Frustrating spins 1 on a 7-site fragment of the face-centred cubic lattice

All 7 sites have spin s = 1. H = Σ J Sᵢ·Sⱼ over 13 bonds:
J = 3 on 3–5, 4–5, 5–6, 6–7
J = 1 on 1–3, 2–4
J = x on 1–2, 1–5, 2–5, 3–4, 3–6, 4–6, 5–7
As x rises from 0, bound the first point x* at which the ground state's total spin changes.

Bounds are rounded outwards (lower ones down, upper ones up), and the intercepts and slopes of the states' lines are rounded up. Percentages come from the printed bounds.

Write H = A + xB. For x ≤ 0, Lieb–Mattis applies to the sublattices {1,2,5,7} and {3,4,6}, of spins 4×1 = 4 and 3×1 = 3, so S = 1. Let E be the lowest energy with S = 1, and F that of the other 7 sectors. Certified diagonalization (<0.1 s) gives, at x = 0:
S | multiplets | energy ≥ | slope ⟨B⟩ ≤
0 | 36 | −18.755 | 2.948
1 | 91 | −19.360 | 5.862
2 | 105 | −17.953 | 5.606
3 | 84 | −15.920 | 4.919
4 | 49 | −13.154 | 3.673
The 3 sectors left out have energy ≥ −8.091.

Split B into solvable pieces, with S(…) summing spins:
  0.5 S(1,2,5)² ≥ 0
  0.5 S(3,4,6)² ≥ 0
  S₅·S₇ ≥ −1×(1 + 1) = −2
Subtract the squares' s(s+1) terms, 3×2 = 6. So B ≥ −2 − 6 = −8. By Weyl, F ≥ −18.755 − 8x while E's state at x = 0 gives E ≤ −19.359 + 5.862x, so x* ≥ 0.604/13.862 ≥ 0.0435.

E and F are concave, so they lie above their chords and below their states' lines ⟨A⟩ + x⟨B⟩. The spin holds while one of E's lines is under F's chords, and has changed once one of F's lines is under E's chords. A coarse scan first finds the spin changed at x = 0.5, so start there.
x = 0.5: E ≥ −16.87 with line −18.111 + 2.486x, and F ≥ −17.542 (S = 0) with line −18.405 + 1.727x.
  −19.359 + 5.862x minus F's chord is −0.604 at 0 and 1.114 at 0.5, so x* ≥ 0.5×0.604/1.718 ≥ 0.17.
  −18.405 + 1.727x minus E's chord is 0.955 at 0 and −0.6715 at 0.5, so x* ≤ 0.5×0.955/1.6265 ≤ 0.30.
x = 0.2: E ≥ −18.225 with line −19.313 + 5.442x, and F ≥ −18.2 (S = 0) with line −18.716 + 2.585x.
  [0, 0.2] is safe: at worst, at 0.2, −18.224 < −18.200.
  −19.313 + 5.442x minus F's chord is −0.0246 at 0.2 and 0.95 at 0.5, so x* ≥ 0.2 + 0.3×0.0246/0.9746 ≥ 0.2075.
  −18.716 + 2.585x minus E's chord is 0.026 at 0.2 and −0.5535 at 0.5, so x* ≤ 0.2 + 0.3×0.026/0.5795 ≤ 0.2135.
x = 0.215: E ≥ −18.1436 with line −19.3038 + 5.3967x, and F ≥ −18.1608 (S = 0) with line −18.7093 + 2.5517x.
  −19.3038 + 5.3967x minus F's chord is −0.02446 at 0.2 and 0.0172905 at 0.215, so x* ≥ 0.2 + 0.015×0.02446/0.0417505 ≥ 0.2087.
  −18.7093 + 2.5517x minus E's chord is 0.02604 at 0.2 and −0.0170845 at 0.215, so x* ≤ 0.2 + 0.015×0.02604/0.0431245 ≤ 0.2091.

So 0.2087 ≤ x* ≤ 0.2091. The width is 0.19% of the lower end, and Weyl's bound reached 21% of that end. To first order in x, S = 0 would cross at (−18.755 + 19.36)/(5.862 − 2.948) ≈ 0.208. Classical spins start to cant near 0.232. Further diagonalization finds a ground state with S = 0 at x = 0.21, 0.5 and 1; S = 1 at x = 1.5, 2 and 3; S = 0 at x = 5 and 10.